Exact dimer ground states of a spin-(½, ½, 1, 1) chain with two dimers per cell

Each cell n ∈ ℤ has spins aₙ, bₙ, cₙ and dₙ of lengths ½, ½, 1 and 1 (ħ = 1), in that order. With Tₙ = aₙ + bₙ and Uₙ = cₙ + dₙ,

H = D + λV, D = Σₙ [0.5 Tₙ² + 0.5 Uₙ²], V = Σₙ [bₙ·Tₙ₊₁ + bₙ·Uₙ − aₙ₊₁·Uₙ].

Singlets on these dimers have energy 0. Bracket the range −λ₋ ≤ λ ≤ λ₊ in which no state is lower.

Bounds are rounded outwards (lower ones down, upper ones up), but values after ≈ are rounded to the nearest. Percentages come from the printed bounds.

If C is a spin, or a sum of spins, outside a dimer of total spin T, and has length at most ℓ, then −r T²/2 ≤ C·T ≤ ℓ T²/2, with r = 1 for ℓ = ½ and ℓ + 1 otherwise, the triplet being the worst case. H ≥ 0 as long as each dimer's term in D pays for its terms in λV.

For λ > 0, the terms of V, grouped by dimer, obey bₙ₋₁·Tₙ ≥ −Tₙ²/2 and bₙ·Uₙ − aₙ₊₁·Uₙ ≥ −(1 + 1/2) Uₙ²/2, so λ₊ ≥ 2/3. H is also the sum of the translates of

0.14 T₁² + 0.36 T₂² + 0.5 U₁² + λ[b₁·T₂ + b₁·U₁ − a₂·U₁],

which on a₁…b₂ first turns negative at |λ| = 0.9697 for total spin 0, 0.8928 for 1, 0.9399 for 2 and 1.2919 for 3 (and no sooner for any other), so λ₊ ≥ 0.892.

Any state with ⟨λV⟩ < 0 wins once |λ| > ⟨D⟩/|⟨V⟩|. Trial states that gained little or nothing are left out. As a product state that repeats every cell, couple b₁ with a₂ to a singlet, so that ⟨b₁·a₂⟩ = −3/4; couple c₁ with d₁ to a singlet, so that ⟨c₁·d₁⟩ = −2. Per cell this has ⟨D⟩ = 3/4 and ⟨V⟩ = −3/4, so λ₊ ≤ 1. Matrix-product states of bond dimension χ give λ₊ ≤ 1.5881/1.6778 ≤ 0.9466 (χ = 4) and 1.5375/1.6367 ≤ 0.9394 (χ = 8). The shares printed above for a₁…b₂ are rounded, so its optimized bound below is higher. Sharing each term among its copies in a cluster, equally or optimally, gives these lower bounds on λ₊:

best cluster tried of each length | equal shares | optimized | short of 0.9394 by | time
b₁…b₂ | 0.7999 | 0.7999 | 15% | 0.03 s
a₁…b₂ | 0.780 | 0.894 | 4.8% | 0.04 s
a₁…c₂ | 0.780 | 0.894 | 4.8% | 0.04 s
a₁…d₂ | 0.759 | 0.898 | 4.4% | 0.1 s
b₁…b₃ | 0.7999 | 0.917 | 2.4% | 0.6 s
a₁…b₃ | 0.849 | 0.928 | 1.2% | 3 s

So 0.928 ≤ λ₊ ≤ 0.9394. The lower bound comes from the row a₁…b₃, and the upper from the state with χ = 8, by separate certificates that are not printed.

For λ < 0, the terms of −V, grouped by dimer, obey −bₙ₋₁·Tₙ ≥ −(1/2) Tₙ²/2 and aₙ₊₁·Uₙ − bₙ·Uₙ ≥ −(1 + 1/2) Uₙ²/2, so λ₋ ≥ 2/3. H is also the sum of the translates of

0.5 T₂² + 0.5 U₁² + λ[b₁·T₂ + b₁·U₁ − a₂·U₁],

which on b₁…b₂ first turns negative at |λ| = 2.0000 for total spin ½, 1.0000 for 3/2, 1.4118 for 5/2 and 8.0000 for 7/2, so λ₋ ≥ 1.

As a product state that repeats every cell, couple c₁ + d₁ (spin 2) with a₂ to total spin 3/2, pointing up, so that, for example, ⟨c₁·a₂⟩ = −3/4, ⟨cᶻ₁⟩ = 9/10 and ⟨aᶻ₂⟩ = −3/10; point b₁ up. Per cell this has ⟨D⟩ = 18/5 and ⟨V⟩ = 5/2, so λ₋ ≤ 36/25 ≈ 1.4400. The best state of a finite run, with singlets elsewhere, gives λ₋ ≤ 1.1711 on a₁…b₂ (total spin 1) and 1.1045 on a₁…b₃ (2). Matrix-product states give λ₋ ≤ 1.4856/1.4298 ≤ 1.0391 (χ = 4) and 1.4310/1.3864 ≤ 1.0322 (χ = 8). Clusters give these lower bounds on λ₋:

best cluster tried of each length | equal shares | optimized | short of 1.0322 by | time
b₁…b₂ | 0.9999 | 1 | 3.1% | 0.03 s
b₁…c₂ | 0.9999 | 0.9999 | 3.1% | 0.03 s
a₁…c₂ | 0.948 | 0.9999 | 3.1% | 0.06 s
c₁…b₃ | 0.867 | 1.0286 | 0.35% | 0.2 s
b₁…b₃ | 0.9999 | 1.0290 | 0.31% | 0.8 s
b₁…c₃ | 0.9999 | 1.0290 | 0.31% | 8 s

So 1.029 ≤ λ₋ ≤ 1.0322. The lower bound comes from the row b₁…b₃, and the upper from the state with χ = 8, by separate certificates that are not printed.